Order of two Bloch levels at k = (0, 1, 0) in a face-centred orthorhombic lattice with space group Fddd

A particle in the infinite continuum has H = −∇² + V, with

V = −2 C₁ − 2.5 C₂
C₁ = sin(x + y) sin z + cos(x − y) cos z
C₂ = cos 2x cos 2y cos 2z

The coordinates are the phases bᵢ·r of the conventional cell's reciprocal basis, so ∇² = ∂x² + 0.75∂y² + 1.25∂z², with energies in units of ħ²b₁²/2m. Reciprocal vectors G = (h, j, l) have integer entries that are all even or all odd, and |G|² = h² + 0.75j² + 1.25l².

At Bloch vector k = (0, 1, 0), sector A is even under (x, y, z) → (−x + π/2, y, −z + π/2), and odd under (x + π/2, −y, z + π/2). Sector B is odd under (−x + π/2, y, −z + π/2) and (x + π/2, −y, z + π/2). Bound their lowest levels, E_A and E_B, and Δ = E_B − E_A.

Bounds are rounded outwards (lower ones down, upper ones up). Percentages, and bounds on Δ for this V, come from the printed numbers.

Term by term V ≥ −(2×2 + 2.5×1) = −6.5, and subdividing the cell proves V ≥ v = −4.51.

Sector A has symmetrized waves of kinetic energy 0.75, 2.25, 4.75, …, of which 13 are needed.

function | kinetic energy t | mean square
f₁ = sin y | 0.75 | 1/2
f₂ = sin(x + z) | 2.25 | 1/2
f₃ = sin 2x cos y | 4.75 | 1/4
f₄ = sin(x + z) cos 2y | 5.25 | 1/4
f₅ = cos(x − z) sin 2y | 5.25 | 1/4
f₆ = cos y sin 2z | 5.75 | 1/4
f₇ = cos(2x + 2z) sin y | 9.75 | 1/4
f₈ = cos(2x − 2z) sin y | 9.75 | 1/4
f₉ = sin(3x − z) cos 2y | 13.25 | 1/4
f₁₀ = sin(x − 3z) cos 2y | 15.25 | 1/4
f₁₁ = cos(2x + 2z) sin 3y | 15.75 | 1/4
f₁₂ = cos(2x − 2z) sin 3y | 15.75 | 1/4
f₁₃ = sin(3x + 3z) cos 2y | 23.25 | 1/4

C₁f₁ = (1/2) f₂ − (1/2) f₄ + (1/2) f₅
C₂f₁ = −(1/4) f₇ − (1/4) f₈ + (1/4) f₁₁ + (1/4) f₁₂
Vf₁ = −f₂ + f₄ − f₅ + 0.625 f₇ + 0.625 f₈ − 0.625 f₁₁ − 0.625 f₁₂
C₁f₂ = (1/2) f₁ + (1/2) f₃ + (1/2) f₆ − (1/2) f₇
C₂f₂ = −(1/4) f₄ + (1/4) f₉ − (1/4) f₁₀ + (1/4) f₁₃
Vf₂ = −f₁ − f₃ + 0.625 f₄ − f₆ + f₇ − 0.625 f₉ + 0.625 f₁₀ − 0.625 f₁₃

So f₁ has energy θ = 0.75, and squared couplings (after normalization) w₂ = 1² = 1, w₄ = 1²/2 = 0.5, w₅ = 1²/2 = 0.5, w₇ = 0.625²/2 = 0.1953125, w₈ = 0.625²/2 = 0.1953125, w₁₁ = 0.625²/2 = 0.1953125 and w₁₂ = 0.625²/2 = 0.1953125. Orthogonal to f₁ and f₂, H ≥ t + v ≥ 4.75 − 4.51 = 0.24. So E = −0.79 is a lower bound if the Schur complement of H − E on f₁ and f₂ is nonnegative. Each other function lowers that by at most the product of its couplings over t + v − E, which leaves 1/2 × [[a, b], [b, c]], with
a = 1.54 − 1/1.53 − 0.390625/6.03 − 0.390625/12.03 ≥ 0.789
c = 3.04 − 0.5/1.03 − 0.1953125/1.53 − 0.5/2.03 − 0.5/6.03 − 0.1953125/9.53 − 0.1953125/11.53 − 0.1953125/19.53 ≥ 2.05
|b| = |−1 − 0.3125/1.53 − 0.3125/6.03| ≤ 1.257
As a > 0 and ac ≥ b², E_A ≥ −0.79. From above, f₁ + u f₂ has energy (0.75 − 2 u + 2.25 u²)/(1 + u²), and u = 0.5 gives E_A ≤ 0.25.

Sector B starts at t = 2.25, 4.75, 5.25, …, of which 16 are needed.

function | t | mean square
g₁ = cos(x + z) | 2.25 | 1/2
g₂ = cos 2x cos y | 4.75 | 1/4
g₃ = cos(x + z) cos 2y | 5.25 | 1/4
g₄ = sin(x − z) sin 2y | 5.25 | 1/4
g₅ = cos y cos 2z | 5.75 | 1/4
g₆ = sin(2x + 2z) sin y | 9.75 | 1/4
g₇ = cos(3x − z) | 10.25 | 1/2
g₈ = cos 3y cos 2z | 11.75 | 1/4
g₉ = sin(3x + z) sin 2y | 13.25 | 1/4
g₁₀ = cos(3x − z) cos 2y | 13.25 | 1/4
g₁₁ = cos(x − 3z) cos 2y | 15.25 | 1/4
g₁₂ = cos(4x + 2z) cos y | 21.75 | 1/4
g₁₃ = cos(4x − 2z) cos y | 21.75 | 1/4
g₁₄ = cos(3x + 3z) cos 2y | 23.25 | 1/4
g₁₅ = cos(4x + 2z) cos 3y | 27.75 | 1/4
g₁₆ = cos(4x − 2z) cos 3y | 27.75 | 1/4

C₁g₁ = (1/2) g₂ + (1/2) g₅ + (1/2) g₆
C₂g₁ = (1/4) g₃ + (1/4) g₁₀ + (1/4) g₁₁ + (1/4) g₁₄
Vg₁ = −g₂ − 0.625 g₃ − g₅ − g₆ − 0.625 g₁₀ − 0.625 g₁₁ − 0.625 g₁₄
C₁g₂ = (1/4) g₁ + (1/4) g₃ − (1/4) g₄ + (1/4) g₇ + (1/4) g₉ + (1/4) g₁₀
C₂g₂ = (1/4) g₅ + (1/4) g₈ + (1/8) g₁₂ + (1/8) g₁₃ + (1/8) g₁₅ + (1/8) g₁₆
Vg₂ = −0.5 g₁ − 0.5 g₃ + 0.5 g₄ − 0.625 g₅ − 0.5 g₇ − 0.625 g₈ − 0.5 g₉ − 0.5 g₁₀ − 0.3125 g₁₂ − 0.3125 g₁₃ − 0.3125 g₁₅ − 0.3125 g₁₆

Here θ = 2.25, and w₂ = 1²/2 = 0.5, w₃ = 0.625²/2 = 0.1953125, w₅ = 1²/2 = 0.5, w₆ = 1²/2 = 0.5, w₁₀ = 0.625²/2 = 0.1953125, w₁₁ = 0.625²/2 = 0.1953125 and w₁₄ = 0.625²/2 = 0.1953125. Keeping g₁ and g₂, with E = 0.25 below 5.25 − 4.51:
a = 2 − 0.1953125/0.49 − 0.5/0.99 − 0.5/4.99 − 0.1953125/8.49 − 0.1953125/10.49 − 0.1953125/18.49 ≥ 0.943
c = 2.25 − 0.25/0.49 − 0.1953125/0.99 − 0.25/5.49 − 0.1953125/6.99 − 0.25/8.49 − (25/256)/16.99 − (25/256)/22.99 ≥ 1.429
|b| = |−0.5 − 0.15625/0.49 − 0.3125/0.99 − 0.15625/8.49| ≤ 1.153
As a > 0 and ac ≥ b², E_B ≥ 0.25. From above, g₁ + u g₂ has energy (2.25 − u + 2.375 u²)/(1 + 0.5 u²), and u = 0.37 gives E_B ≤ 2.07.

So far 0 ≤ Δ ≤ 2.86, which leaves the order open. Now let P project on a sector's n functions of least kinetic energy, listed above or not. Ritz's upper bound ignores the rest. Schur's lower bound keeps the couplings to them, but lowers V to −4.51 among them. Aronszajn's lowers W = V + 4.51 ≥ 0 to WP(PWP)⁻¹PW, and also bounds the second level, which Temple's inequality needs.

sector | n | Ritz (upper) | Schur | Aronszajn | Temple | (upper − best lower)/splitting | time
A | 1 | 0.75 | −2.60 | −2.37 | no bound | 181% | 4 ms
A | 3 | 0.23 | −0.72 | −0.58 | −4.50 | 47% | 4 ms
A | 7 | 0.01 | −0.19 | −0.17 | −0.57 | 10% | 5 ms
A | 17 | −0.075 | −0.124 | −0.122 | −0.314 | 2.7% | 6 ms
A | 38 | −0.11118 | −0.11184 | −0.11182 | −0.11849 | 0.037% | 9 ms
A | 84 | −0.111736 | −0.111749 | −0.111748 | −0.111955 | 0.00070% | 20 ms
B | 1 | 2.25 | −0.08 | 0.08 | no bound | 126% | 4 ms
B | 4 | 1.97 | 0.48 | 0.75 | −2.50 | 71% | 4 ms
B | 9 | 1.70 | 1.57 | 1.58 | 1.24 | 7.0% | 5 ms
B | 20 | 1.627 | 1.608 | 1.609 | 1.503 | 1.0% | 7 ms
B | 45 | 1.6130 | 1.6118 | 1.6118 | 1.6011 | 0.070% | 11 ms
B | 100 | 1.6119633 | 1.6119580 | 1.6119581 | 1.6118554 | 0.00030% | 28 ms

Hence 1.7236941 ≤ Δ ≤ 1.7237113, and A is lower. Among all the levels at this k (uncertified), E_A is shared by bands 1 and 2 and E_B is shared by bands 3 and 4.

First-order perturbation theory gives Δ = 1.5. Second order gives 0.75 − 1/1.5 − 1/4.5 − 0.390625/9 − 0.390625/15 ≈ −0.208 for A, which is provably too low, by about 5.6% of |Δ|. For B it gives 2.25 − 0.5/2.5 − 0.1953125/3 − 0.5/3.5 − 0.5/7.5 − 0.1953125/11 − 0.1953125/13 − 0.1953125/21 ≈ 1.733, which is provably too high, by about 7.0% of |Δ|.

By Hellmann–Feynman, ⟨C⟩ is a level's slope in that term's amplitude. Every term has mean 0 in f₁ and g₁. The means in the converged states are uncertified, and the last column is proved.

term | mean in state A | in state B | Δ without the term
C₁ | 0.64 | 0.47 | [1.46, 1.47]
C₂ | 0.09 | 0.15 | [1.82, 1.83]